Barta's bound for the XY model on a polyhedron of 16 triangles and 8 quadrilaterals

For 18 spins 1/2, H = Σ (−SᵢˣSⱼˣ − SᵢʸSⱼʸ) over 40 bonds: the path 1–2–…–18, 1–3, 1–4, 1–16, 2–5, 2–18, 3–5, 4–7, 6–8, 6–9, 6–17, 6–18, 7–16, 8–11, 8–15, 8–16, 9–17, 10–12, 10–13, 11–14, 12–14, 13–17, 15–17, 16–18. Bound the lowest energy E with total Sᶻ = 0, and the step from E to the lowest energy with Sᶻ = 1.

Bounds are rounded outwards (lower ones down, upper ones up) unless marked “about”, and the stars' minima are rounded down. Errors and the step's range come from the printed bounds.

Every exchange element is −1/2, though the graph has odd loops, so E ≥ min Hψ/ψ for any ψ > 0 on the 48,620 configurations with 9 spins down. If a counts antiparallel bonds, ψ = 1 has Hψ/ψ = −0.5a. As a is at most 32 and averages 40×2×9×9/(18×17) = 360/17, −16 ≤ E ≤ −10.588.

Take ψ = tᵃ with t = 1.09. Exchanging an antiparallel bond's spins adds −½t^(the change in a) to the diagonal energy. The worst configuration at each a:
a | configurations | down spins of the worst | Hψ/ψ
32 | 8 | {2,3,4,6,8,10,14,16,17} | −½(6t⁻² + 24t⁻⁴ + 2t⁻⁶) ≥ −11.623
30 | 64 | {2,3,4,6,8,10,13,14,16} | −½(t² + 1 + 14t⁻² + 10t⁻⁴ + 4t⁻⁶) ≥ −11.721
28 | 612 | {1,2,4,6,8,10,12,15,17} | −½(t² + 4 + 19t⁻² + 4t⁻⁴) ≥ −12.007
26 | 2736 | {1,2,4,6,8,9,12,13,15} | −½(3t² + 8 + 15t⁻²) ≥ −12.095
24 | 9390 | {2,3,4,8,9,11,13,15,17} | −½(8t² + 8 + 8t⁻²) ≥ −12.120
22 | 13,728 | {1,2,5,6,8,9,12,14,15} | −½(12t² + 8 + 2t⁻²) ≥ −11.971
20 | 12,028 | {1,2,5,6,8,9,11,14,15} | −½(3t⁴ + 12t² + 4 + t⁻²) ≥ −11.667
18 | 6520 | {2,3,5,6,8,9,11,14,15} | −½(t⁶ + 4t⁴ + 13t²) ≥ −11.385
16 | 2432 | {2,3,5…11} | −½(4t⁶ + 4t⁴ + 6t² + 2) ≥ −10.742
14 | 904 | {3…11} | −½(6t⁶ + 4t⁴ + 4t²) ≥ −10.231
12 | 156 | {1…5,9,10,11,12} | −½(t⁸ + 3t⁶ + 3t⁴ + 5t²) ≥ −8.600
10 | 40 | {1…5,10,11,12,13} | −½(2t⁸ + 5t⁶ + t² + 2) ≥ −7.780
8 | 2 | {8…15,17} | −½(4t⁴ + 4t²) ≥ −5.200
So E ≥ −12.120. Raising t worsens the row a = 24, and lowering it a = 26. Numerically, those values of a hold 35% and 16% of the true state's weight.

For comparison, a star of d bonds with Sᶻ = m has its lowest level at −Δ/4 − ½√((d+1)²/4 + (Δ² − 1)m²) if |m| ≤ (d − 1)/2, where Δ = 0 is the zz coupling. Its polarized states, at Δd/4, lie higher. H is half the sum of the stars of 4 and 6 bonds around every site, with the minima −½√(2.5² − 1×0.5²) and −½√(3.5² − 1×0.5²), so E ≥ ½(−14×1.225 − 4×1.733) = −12.041.

The eigenvector certifies −11.22524 ≤ E ≤ −11.22523. Barta's and Rayleigh's bounds, each optimized, with parameters counted after symmetry and errors relative to that upper end:
  tᵃ (1 parameter): −12.114 (7.9%) and −11.086 (1.2%)
  a factor per bond (8 parameters, 0.1 s): −11.935 (6.3%) and −11.128 (0.87%)
  + pairs at distance 2 (21 parameters, 0.4 s): −11.492 (2.4%) and −11.213 (0.11%)
  + all pairs (30 parameters, 0.8 s): −11.405 (1.6%) and −11.2235 (0.015%)
Rayleigh's best t is about 1.131, and at its unrounded value Barta's bound is about −12.6.

With 8 spins down, such functions give [−11.31, −11.0845]. So by them alone the step lies between −11.31 + 11.2235 = −0.0865 and −11.0845 + 11.405 = 0.3205, which doesn't even show its sign. That sector's eigenvector certifies [−11.08694, −11.08693], and the two eigenvectors narrow the difference to [0.13829, 0.13831].